Effective mass along ∇x from the ground state's density, in a simple cubic lattice with space group Pn3̄m

In the infinite continuum, H = −∇² + (∇²√ρ)/√ρ has ground state √ρ, where

ρ = 1 − 0.04 C₁ + 0.4 C₂ − 0.02 C₃
C₁ = cos(x + y) − cos(x − y) + cyclic
C₂ = cos x cos y cos z
C₃ = cos(2x + 2y) + cos(2x − 2y) + cyclic

For small k along ∇x the lowest band is φ|k|². Bound φ = m/m*, which is also a mean-field condensate's superfluid fraction at this density. “+ cyclic” adds the two images, under x → y → z → x, of all the terms before it in its sum.

Bounds are rounded outwards (lower ones down, upper ones up). Percentages come from the printed numbers.

For periodic u, the state √ρ exp(iκ(x + u)) has energy κ²J, where J = ⟨ρ|∇(x + u)|²⟩ is a mean over the cell. The best u is exact to order κ², so φ = min J. Subdividing the cell proves 0.47 ≤ ρ ≤ 1.3, so φ ≥ 0.47. By Cauchy–Schwarz, any conserved current also gives a lower bound. A uniform one gives φ ≥ 1/⟨1/ρ⟩ ≥ 0.97, and straight streamlines (Leggett) the mean of each line's harmonic mean, φ ≥ 0.97. At fixed x, ρ averages to 1, so no u(x) improves on φ ≤ 1.

Any u has a residual r = ∇·ρ∇(x + u), and correcting it would lower J by exactly ⟨r (−∇·ρ∇)⁻¹ r⟩. Replacing ρ there by its extremes puts the minimum between J − R/0.47 and J − R/1.3, where R = ⟨r (−∇²)⁻¹ r⟩. These 24 waves are needed, with −∇²f = tf:

wave | t | mean square
f₁ = cos x sin y + cos x sin z | 2 | 1/2
f₂ = sin x cos y cos z | 3 | 1/8
f₃ = sin 2x cos 2y + sin 2x cos 2z | 8 | 1/2
f₄ = sin 2x | 4 | 1/2
f₅ = sin 2y cos z + cos y sin 2z | 5 | 1/2
f₆ = sin 2x sin y sin z | 6 | 1/8
f₇ = cos x cos 2y sin z + cos x sin y cos 2z | 6 | 1/4
f₈ = cos 2x sin 2y cos z + cos 2x cos y sin 2z | 9 | 1/4
f₉ = sin x sin 2y sin 2z | 9 | 1/8
f₁₀ = cos 3x sin y + cos 3x sin z | 10 | 1/2
f₁₁ = cos x sin 3y + cos x sin 3z | 10 | 1/2
f₁₂ = sin 3x cos y cos z | 11 | 1/8
f₁₃ = sin x cos 3y cos z + sin x cos y cos 3z | 11 | 1/4
f₁₄ = sin 2x cos 2y cos 2z | 12 | 1/8
f₁₅ = cos 3x cos 2y sin z + cos 3x sin y cos 2z | 14 | 1/4
f₁₆ = sin 2x sin 3y sin z + sin 2x sin y sin 3z | 14 | 1/4
f₁₇ = cos x sin 3y cos 2z + cos x cos 2y sin 3z | 14 | 1/4
f₁₈ = sin 4x | 16 | 1/2
f₁₉ = cos 3x sin 3y + cos 3x sin 3z | 18 | 1/2
f₂₀ = sin 3x cos 3y cos z + sin 3x cos y cos 3z | 19 | 1/4
f₂₁ = sin x cos 3y cos 3z | 19 | 1/8
f₂₂ = sin 4x cos 2y cos 2z | 24 | 1/8
f₂₃ = sin 2x cos 4y cos 2z + sin 2x cos 2y cos 4z | 24 | 1/4
f₂₄ = sin 4x cos 4y + sin 4x cos 4z | 32 | 1/2

∇x·∇C₁ = −2 f₁, ∇x·∇C₂ = −f₂ and ∇x·∇C₃ = −4 f₃. So u = 0 has r = 0.08 f₁ − 0.4 f₂ + 0.08 f₃ and R = 0.08²×(1/2)/2 + 0.4²×(1/8)/3 + 0.08²×(1/2)/8 ≈ 0.008667, giving 0.9815 ≤ φ ≤ 0.9934. Next vary u in f₁, f₂ and f₃.

−∇·(C₁∇f₁) = −f₁ + 2 f₃ − 2 f₄ − 6 f₆ + 3 f₇
−∇·(C₂∇f₁) = (1/2) f₅ + f₈
−∇·(C₃∇f₁) = f₁ − f₁₀ + f₁₁ + 4 f₁₅ + 4 f₁₇ + 3 f₁₉
−∇·(C₁∇f₂) = −(3/2) f₅ + (5/2) f₈ − (5/2) f₉
−∇·(C₂∇f₂) = (1/2) f₃ + (1/4) f₄ + (3/4) f₁₄
−∇·(C₃∇f₂) = (1/2) f₂ + 3 f₁₂ + (7/2) f₂₀ + (7/2) f₂₁
−∇·(C₁∇f₃) = 2 f₁ + 12 f₆ − 6 f₇ − 4 f₁₀ − 4 f₁₁ + 10 f₁₅ − 10 f₁₆ + 6 f₁₉
−∇·(C₂∇f₃) = 2 f₂ + 4 f₁₂ + 2 f₁₃ + 3 f₂₀
−∇·(C₃∇f₃) = 4 f₃ + 8 f₁₈ + 24 f₂₂ + 12 f₂₃ + 8 f₂₄

With coefficients c₁, c₂ and c₃, J = 1 − 0.08 c₁ + 0.1 c₂ − 0.08 c₃ + 1.01 c₁² − 0.08 c₁c₃ + 0.37375 c₂² + 0.2 c₂c₃ + 3.96 c₃². Near its minimum, u = 0.04 f₁ − 0.14 f₂ + 0.01 f₃ has J ≈ 0.991026 and
r = 0.0106 f₂ + 0.032 f₃ + 0.0108 f₄ + 0.0004 f₅ − 0.0048 f₆ + 0.0024 f₇ − 0.03 f₈ + 0.014 f₉ − 0.0024 f₁₀ − 0.0008 f₁₁ − 0.0244 f₁₂ − 0.008 f₁₃ + 0.042 f₁₄ + 0.0072 f₁₅ − 0.004 f₁₆ + 0.0032 f₁₇ + 0.0016 f₁₈ + 0.0048 f₁₉ − 0.0218 f₂₀ − 0.0098 f₂₁ + 0.0048 f₂₂ + 0.0024 f₂₃ + 0.0016 f₂₄.
Then R ≈ 0.000148 (its largest parts being 43% from f₃, 17% from f₈ and 12% from f₁₄), so 0.99071 ≤ φ ≤ 0.99092. The best u has the symmetry of ∇x·∇ρ, and all such waves up to a cutoff give:

symmetrized waves in u | J ≤ | φ ≥ | φ ≤ | width/(1 − φ) | time
7 with t ≤ 8 | 0.99095 | 0.99078 | 0.99089 | 1.2% | 1 ms
18 with t ≤ 14 | 0.990879 | 0.990842 | 0.990866 | 0.26% | 1 ms
42 with t ≤ 26 | 0.9908603 | 0.9908581 | 0.9908595 | 0.015% | 6 ms
95 with t ≤ 46 | 0.99085913 | 0.99085905 | 0.99085911 | 0.00066% | 3 ms

So 1.00922521 ≤ m*/m ≤ 1.00922528. Second order in ρ − 1 gives 1 − 0.008667, which is provably too high, by about 5.2% of 1 − φ.

Changing the modulation gives:

ρ | second order | certified φ
1 − 0.02 C₁ + 0.2 C₂ − 0.01 C₃ | 0.99783 | [0.99778, 0.99779]
1 + 0.02 C₁ − 0.2 C₂ + 0.01 C₃ | 0.99783 | [0.99786, 0.99787]
1 + 0.4 C₂ − 0.02 C₃ | 0.99293 | [0.99250, 0.99251]
1 − 0.04 C₁ − 0.02 C₃ | 0.99800 | [0.99797, 0.99798]
1 − 0.04 C₁ + 0.4 C₂ | 0.99173 | [0.99164, 0.99165]